Bound states of a waveguide link with two leads

· · · · A · ·
· · · B C · ↑
· · D E F G H
· I J K L M ·
← N · O · P ·

The lettered columns are 2, 1, 2, 1, 2 and 3 wide, and the rows, from the top, 1, 3, 3, 3 and 1 high. Each arrow continues its row or column to infinity. With hard walls, bound the eigenvalues λₙ of −∇² below the continuum.

Bounds are rounded outwards (lower ones down, upper ones up). Gaps and binding energies come from the printed numbers.

The leads are 1 and 3 wide, so the continuum's edge is π²/9 = 1.096623. Hersch's method gives each shared border its own number p, and adds p∫ψ² over that border to the energy on one side and −p∫ψ² on the other, which changes nothing in total. Each piece then separates into intervals with these Robin coefficients at their ends (∞ at walls), and λ₁ is at least the lowest piece's level. The table gives each interval's two coefficients and its ground state, with rounded constants and coordinates measured within the piece, and adds up the exact levels, each rounded down.

piece | x ends: ground state | y ends: ground state | level ≥
A | (∞, ∞): sin(πx) | (−3.09, ∞): sinh(3.08(1−y)) | 9.869 − 9.468 = 0.401
B | (∞, 0.39): sin(0.976x) | (−0.75, ∞): sinh(0.732(3−y)) | 0.951 − 0.536 = 0.415
C | (−0.39, ∞): sin(1.27(1−x)) | (−1.1, 3.09): sinh(1.10(3−y) + 0.37) | 1.622 − 1.207 = 0.415
D | (∞, −0.84): sin(0.682x) | (−0.38, ∞): sinh(0.219(3−y)) | 0.464 − 0.048 = 0.416
E | (0.84, 0.01): sin(0.519x + 0.55) | (−0.01, 0.75): sin(0.364(3−y) + 0.45) | 0.268 + 0.132 = 0.400
F | (−0.01, 0.27): cos(0.486x + 0.021) | (0, 1.1): cos(0.406y) | 0.236 + 0.164 = 0.400
G | (−0.27, 0.53): sinh(0.106(2−x) + 0.20) | (0.25, ∞): sin(0.647(3−y)) | −0.012 + 0.418 = 0.406
H | (−0.53, ∞): sinh(0.471(3−x)) | (∞, 0.83): sin(0.793y) | −0.222 + 0.628 = 0.406
I | (∞, −0.71): sinh(0.585x) | (1.44, ∞): sin(0.867(3−y)) | −0.343 + 0.751 = 0.408
J | (0.71, −0.46): sinh(0.266x + 0.39) | (∞, 0.38): sin(0.691y) | −0.071 + 0.477 = 0.406
K | (0.46, 0.06): cos(0.459x − 0.79) | (1.6, 0.01): sin(0.441y + 0.27) | 0.210 + 0.194 = 0.404
L | (−0.06, 0.21): cos(0.362x + 0.16) | (∞, 0): sin(πy/6) | 0.130 + 0.274 = 0.404
M | (−0.21, ∞): sin(0.623(2−x)) | (1.6, −0.25): sin(0.145y + 0.091) | 0.387 + 0.021 = 0.408
N | (3.08, ∞): sin(1.36(2−x)) | (∞, −1.44): sinh(1.20y) | 1.856 − 1.442 = 0.414
O | (∞, ∞): sin(πx/2) | (∞, −1.6): sinh(1.43y) | 2.467 − 2.031 = 0.436
P | (∞, ∞): sin(πx/2) | (∞, −1.6): sinh(1.43y) | 2.467 − 2.031 = 0.436

The lead at N, with p = −3.08, has π² − 3.08² ≥ 0.383 and the lead at H, with p = −0.83, has π²/9 − 0.83² ≥ 0.407. So λ₁ ≥ 0.383.

Cutting off a lead 1.5 widths down with a Robin wall of coefficient κ leaves a tail that costs at least its threshold minus κ². So λₙ is at least the smaller of that and the cut region's n-th level, which finite elements bound by Lehmann–Goerisch. The same functions, with tails that decay at the rate κ, give upper bounds. Binding is the edge minus the upper bound.

n | widest lead's κ | lower | upper | binding/edge | gap/binding
1 | 0.8079 | 0.443749 | 0.443754 | 59.5% | 0.00077%
2 | 0.3991 | 0.937185 | 0.937239 | 14.5% | 0.034%
3 | 0.2003 | 1.05639 | 1.05646 | 3.66% | 0.17%

Neumann cuts at the arrows' tails (Robin ones in narrower leads) leave level 4 at or above 1.182, so exactly three levels lie below the edge. The maps give the trial probabilities in percent (uncertified), with the sign of ψ, or ± where both signs matter.

n = 1, with under 1% in the leads:
 ·  ·  · <1  ·  ·
 ·  ·  1 <1  ·  ·
 ·  1 24 15 12  1
 1  3 22 12  8  ·
<1  · <1  · <1  ·

n = 2, with 7% in the leads:
  ·   ·   ·  <1   ·   ·
  ·   ·  −1  <1   ·   ·
  ·  +1  ±4  −6 −21 −21
 +4  +9 +23  +2  ±1   ·
 <1   ·  <1   ·  <1   ·

n = 3, with 16% in the leads:
  ·   ·   ·  <1   ·   ·
  ·   ·  +9  +2   ·   ·
  ·  +2 +26  +6  ±3 −16
 −1  −1  −7  −5  −6   ·
 <1   ·  <1   ·  <1   ·